A strict-correlation bound on the ground state of three electrons hopping on 5 sites of a square lattice

A finite lattice model has three spin-polarized electrons, at most one per site. The sites are A (0,0), B (1,0), C (2,0), D (0,1), E (1,1):

  A B C
  D E

The Coulomb pair energy 120/r is rounded to w = 120, 85, 60, 54 at squared distances r² = 1, 2, 4, 5. With n_i counting the particles on site i, the Hamiltonian is Ĥ = T + W, where W is the total repulsion and T hops with amplitude −t = −20 along the bonds AB, AD, BC, BE, DE. E₀ is its lowest eigenvalue.

Bounds are rounded outwards (lower ones down, upper ones up). Gaps come from the printed numbers.

The pair energies are
    B   C   D   E
A 120  60 120  85
B     120  85 120
C          54  85
D             120

Upper bounds. Without hopping, the best configuration (list of occupied sites) is ACE, with repulsion 60 + 85 + 85 = 230, so E₀ ≤ 230. A trial vector from diagonalizing 10 states gives E₀ ≤ 198.37, with ⟨n⟩ = A 0.91, B 0.08, C 0.96, D 0.38, E 0.66 (rounding makes them total 2.99). Gaps are relative to the 31.63 that hopping gains.

Lower bounds. For any potential u, Ĥ = (T + Σ u_i n_i) + (W − Σ u_i n_i). The first part describes free fermions, and is at least the sum of its lowest filled levels, which are rounded down here. The second is classical, and is at least its minimum over the 10 configurations.
1. Take u = 0. The filled levels sum to −42.72 − 13.25 + 0.00 = −55.97. The classical minimum is 230, at ACE. So E₀ ≥ 174.03 (gap 77%).
2. Take the mean field of the trial occupations, Σ_{j≠i} w_ij ⟨n_j⟩, rounded and shifted: u = (28, 195, 0, 106, 73). The filled levels sum to −2.29 + 20.29 + 63.79 = 81.79. The classical minimum is 325 − 374 = −49, at BDE. So E₀ ≥ 32.79 (gap 523%).
3. Maximize over u, which is Kohn–Sham theory with the strictly correlated functional, and round: u = (58, 83, 0, 70, 66). The filled levels sum to −5.39 + 29.68 + 62.12 = 86.41. The classical minimum is 234 − 128 = 106, at ACD (tied with ACE, BCD and BDE). So E₀ ≥ 192.41 (gap 19%).

Before u is rounded, mixtures of the free ground states and of the classical minima share one density, A 0.83, B 0.17, C 0.96, D 0.29, E 0.75 (uncertified). The determinant of the filled levels is itself a trial state, with energy at most 202.5. The gap of 5.96 has two sources: the trial vector lies 2.51 above step 3's sum of levels and 3.45 above its classical minimum. Eight of the vector's likeliest configurations are
configuration | repulsion W | Σu | W − Σu above its minimum | probability
ACE | 60 + 85 + 85 = 230 | 124 | 0 | 0.564
ACD | 60 + 120 + 54 = 234 | 128 | 0 | 0.296
CDE | 54 + 85 + 120 = 259 | 136 | 17 | 0.055
ABE | 120 + 85 + 120 = 325 | 207 | 12 | 0.022
BCE | 120 + 120 + 85 = 325 | 149 | 70 | 0.018
ABC | 120 + 60 + 120 = 300 | 141 | 53 | 0.016
ABD | 120 + 120 + 85 = 325 | 211 | 8 | 0.013
BCD | 120 + 85 + 54 = 259 | 153 | 0 | 0.011

Changing the hopping, with u optimized anew and each gap relative to that hopping's gain:
t | E₀ ≥, with u = 0 | E₀ ≥, best u | E₀ ≤ | gap
2 | 224.4 | 228.550 | 228.919 | 34%
8 | 207.6 | 218.24 | 220.76 | 27%
20 | 174.0 | 192.41 | 198.37 | 19%
80 | 6.1 | 40.87 | 50.08 | 5.1%
200 | −329.6 | −287.64 | −278.72 | 1.8%